Bounds on the magnetization of the ionic Hubbard model on the strained honeycomb lattice at n = 7/8

Spin-½ electrons move on an infinite two-dimensional lattice with sites A and B in each cell. Each cell's bonds, with the far end's cell offset in brackets, are of two types:
  α (zigzag chains): B–A(1,0), B–A(0,1), with t = 1
  β (between chains): A–B, with t = 0.7
Each site has three bonds.

  H = −Σ_bonds t T_ij + Σ_sites [U d_i + ε n_i],

with T_ij = Σ_σ (c†_iσ c_jσ + h.c.), n_i = n_i↑ + n_i↓ and d_i = n_i↑ n_i↓. Here U = 4; ε = 2 on A; ε = −2 on B. There are n = 7/8 electrons per site, or 7/4 per cell. Let m be twice the total Sᶻ per site, and e(m) the lowest energy per site at that m. How large can m be in a ground state, with and without a field term −b m?

Bounds are rounded outwards (lower ones down, upper ones up), the lines' intercepts down and trial values Φ up. Percentages come from the printed numbers, and the percentage of saturation is rounded up.

Lower bounds come from Anderson's argument. In a symmetry-averaged state equivalent terms have equal means, so one cell of H − μ Σ n_i − 2bSᶻ has the same mean as any cluster operator h with the same total coefficient for each type of term. That mean is at least the lowest level of h over all particle numbers. The coefficients are optimized on the sites A00 B00 A01 A10, and then on B00 A01 B01 A02 A10 B10 A11, there with T_ij and S_i·S_j allowed on further pairs (S_i the spin at i), in 4 s a point. Sites are named by position, so B10 is site B of cell (1,0). Upper bounds are from strips in matrix-product states of bond dimension up to 64. The gap between the two is given relative to the energy 0.910 that the lowest trial state gains over uncorrelated sites, filled at random so as to minimize just the on-site terms. These have energy −0.250.

At m = 1/8, with sites numbered from 1 as listed, the coefficients on four sites, at μ = 1.888 and b = 0.468, round to
  h = −2(T_23 + T_24)/2 − 0.7 T_12 + 0.965 d_1 + 3.035(d_3 + d_4)/2 + 4 d_2 − 0.114 n_1 + 0.226(n_3 + n_4)/2 − 3.888 n_2 + 0.063 Sᶻ_1 − 0.999(Sᶻ_3 + Sᶻ_4)/2 − 0.936 Sᶻ_2.
With 0, 1, 2, … electrons the lowest levels are about 0.00, −4.88, −6.444, −6.444, −6.420, −5.71, −4.29, −2.41, 0.45. The proved minimum gives e ≥ [−6.4443 + 1.888 × 1.75 + 0.468 × 0.25]/2 ≥ −1.512.

At m = 5/8, the coefficients on four sites, at μ = 1.16 and b = 1.51, round to
  h = −2(T_23 + T_24)/2 − 0.7 T_12 + 0.81 d_1 + 3.19(d_3 + d_4)/2 + 4 d_2 + 0.26 n_1 + 0.58(n_3 + n_4)/2 − 3.16 n_2 − 0.81 Sᶻ_1 − 2.21(Sᶻ_3 + Sᶻ_4)/2 − 3.02 Sᶻ_2.
The levels are about 0.00, −5.17, −5.55, −5.610, −5.608, −4.70, −2.99, −0.55, 3.36. The proved minimum gives e ≥ [−5.6097 + 1.16 × 1.75 + 1.51 × 1.25]/2 ≥ −0.847. A separate certificate, not shown, has less rounded coefficients, and its own minimum over all particle numbers gives −0.846.

The table's other lower bounds, including all those on 7 sites, come from separate certificates that are not shown. Unless stated otherwise, what follows uses the better lower bound in each row. Full polarization is m = 7/8. Each certificate holds at every m, as a line of slope b below e(m).
m | lower bound, 4 sites | lower bound, 7 sites | upper bound | gap | the better bound's line
0 | −1.533 | −1.465 | −1.152 | 34% | −1.465
1/8 | −1.512 | −1.423 | −1.160 | 29% | −1.545 + 0.969m
3/8 | −1.221 | −1.139 | −0.925 | 24% | −1.592 + 1.207m
5/8 | −0.846 | −0.804 | −0.684 | 13% | −1.746 + 1.507m
7/8 | −0.421 | −0.421 | −0.376 | 4.9% | –
At full polarization any large enough b will do, so no line is listed.

Without a field, no line may lie above a trial energy at the ground state's m. Here the state with m = 1/8 reaches −1.160, so m ≤ (−1.160 + 1.592)/1.207 ≤ 0.36. That is 42% of saturation at most. By convexity and spin reversal e(0) is the minimum, so full polarization costs at least −0.421 + 1.160 = 0.739 and at most −0.376 + 1.465 = 1.089 per site. To beat the state with m = 5/8, saturation needs b ≥ (−0.421 + 0.684)/0.25 ≥ 1.052.

In a field, m minimizes e − bm. A line a + sm and a trial value Φ of e − bm then require a + (s − b)m ≤ Φ.
  At b = 0.3 the state with m = 1/8 reaches −1.197, so m ≤ (−1.197 + 1.592)/(1.207 − 0.3) ≤ 0.44.
  At b = 0.6 the state with m = 1/8 reaches −1.235, so m ≤ (−1.235 + 1.746)/(1.507 − 0.6) ≤ 0.57.
  At b = 0.9 the state with m = 1/8 reaches −1.272, so m ≤ (−1.272 + 1.746)/(1.507 − 0.9) ≤ 0.79.
  At b = 1.2 the table's lines give no useful limit on m.

Convexity also brackets the field that holds a given m between chords (lower limits under 0.01 are left out):
  m = 1/8: b ≤ (−0.376 + 1.423)/0.75 ≤ 1.40
  m = 3/8: b ≥ (−1.139 + 1.160)/0.25 ≥ 0.08 and b ≤ (−0.376 + 1.139)/0.5 ≤ 1.53
  m = 5/8: b ≥ (−0.804 + 1.160)/0.5 ≥ 0.71 and b ≤ (−0.376 + 0.804)/0.25 ≤ 1.72